Low levels of a sum of inverse powers, bounded by tangent power laws

In the continuum in three dimensions, H = −∇² + V(r) (ħ = 1, mass ½), with V(r) = −2/r − 1/r^(3/2). A level (n,ℓ) has n radial nodes and angular momentum ℓ. Bound (0,0), (0,1), (1,0), (0,2), (1,1), (1,2), (0,4), (2,1) and (3,0), with errors relative to each level's binding energy.

Bounds are rounded outwards (lower ones down, upper ones up). Errors and gaps come from the printed numbers.

Here V′ = 1.5/r^(5/2) + 2/r² is positive, and V″ = −3.75/r^(7/2) − 4/r³. If V is a convex function of h(r), each tangent c + a h lies below V and bounds every level from below, by min–max. Concavity gives upper bounds. Any contact radius t is valid. The tables round the best t, and give the tangent's a and c, the level in the potential a h, and the bound that results. Errors are measured from the middle of the node count's intervals, in the last table.

For h = −1/r, rV″ + 2V′ = −0.75/r^(5/2) is negative, so V is concave in h. Then a = 1.5/√t + 2 and c = 0.5/t^(3/2). The Coulomb levels give E ≤ c − 0.25a²/N², with N = n + ℓ + 1. This is best where t³V′ = 1.5√t + 2t equals 2N².
level | N | t | a | c | level of a h | upper | error
(0,0) | 1 | 0.48 | 4.165 | 1.504 | −4.337 | −2.83 | 26%
(0,1) | 2 | 2.8 | 2.8964 | 0.1067 | −0.5243 | −0.417 | 5.9%
(1,0) | 2 | 2.8 | 2.8964 | 0.1067 | −0.5243 | −0.417 | 27%
(0,2) | 3 | 7 | 2.5669 | 0.02700 | −0.18303 | −0.1560 | 2.4%
(1,1) | 3 | 7 | 2.567 | 0.0270 | −0.1830 | −0.156 | 9.4%
(1,2) | 4 | 13.3 | 2.4113 | 0.01031 | −0.09085 | −0.0805 | 4.8%
(0,4) | 5 | 22 | 2.319801 | 0.0048455 | −0.0538148 | −0.04896 | 0.84%
(2,1) | 4 | 13.3 | 2.4113 | 0.01031 | −0.09085 | −0.0805 | 10%
(3,0) | 4 | 13.3 | 2.411 | 0.0103 | −0.0908 | −0.080 | 21%

For h = −1/r^(3/2), rV″ + 5V′/2 = 1/r² is positive, so V is convex in h. Then a = 1 + 4√t/3 and c = −2/(3t). By scaling, E ≥ c + ε a⁴, where ε is a node-count bound for −∇² − 1/r^(3/2).
level | ε | t | a | c | level of a h | lower | error
(0,0) | −0.29863 | 0.3 | 1.7303 | −2.222 | −2.677 | −4.90 | 29%
(0,1) | −0.0026538 | 2.3 | 3.0221 | −0.2899 | −0.2214 | −0.512 | 16%
(1,0) | −0.011156 | 1.27 | 2.5026 | −0.5249 | −0.4376 | −0.963 | 69%
(0,2) | −0.00019705 | 6.2 | 4.320 | −0.1075 | −0.0686 | −0.177 | 11%
(1,1) | −0.00043492 | 4.6 | 3.8597 | −0.1449 | −0.0965 | −0.242 | 41%
(1,2) | −0.000055882 | 10 | 5.2164 | −0.06667 | −0.04138 | −0.1081 | 28%
(0,4) | −0.0000080925 | 20 | 6.963 | −0.03333 | −0.01902 | −0.0524 | 6.1%
(2,1) | −0.00011355 | 7.7 | 4.6998 | −0.08658 | −0.05540 | −0.1420 | 59%
(3,0) | −0.00030303 | 5.3 | 4.0696 | −0.1258 | −0.0831 | −0.209 | 106%

A validated node count gives the true levels. They are shown with the gap between the best bounds above, the uncertified mean radius, and the local power 1 + rV″/V′ there:
level | E between | envelope gap | ⟨r⟩ | power
(0,0) | −3.800 and −3.799 | 54% | 0.637 | −1.24
(0,1) | −0.4432 and −0.4431 | 21% | 3.37 | −1.15
(1,0) | −0.5701 and −0.5700 | 96% | 3.30 | −1.15
(0,2) | −0.15990 and −0.15989 | 13% | 8.12 | −1.10
(1,1) | −0.1722 and −0.1721 | 50% | 9.16 | −1.10
(1,2) | −0.08454 and −0.08453 | 33% | 16.9 | −1.08
(0,4) | −0.049377 and −0.049376 | 7.0% | 23.6 | −1.07
(2,1) | −0.08949 and −0.08948 | 69% | 17.7 | −1.08
(3,0) | −0.1016 and −0.1015 | 127% | 16.4 | −1.08

Of the eight steps between these levels in order of energy, the envelopes prove (0,0) < (1,0), (0,1) < (1,1) and (1,2) < (0,4). Concavity in −1/r itself (Baumgartner–Grosse–Martin) puts (1,0) below (0,1), (1,1) below (0,2), (2,1) below (1,2) and (3,0) below (2,1), in fact by 0.13, 0.012, 0.0050 and 0.012.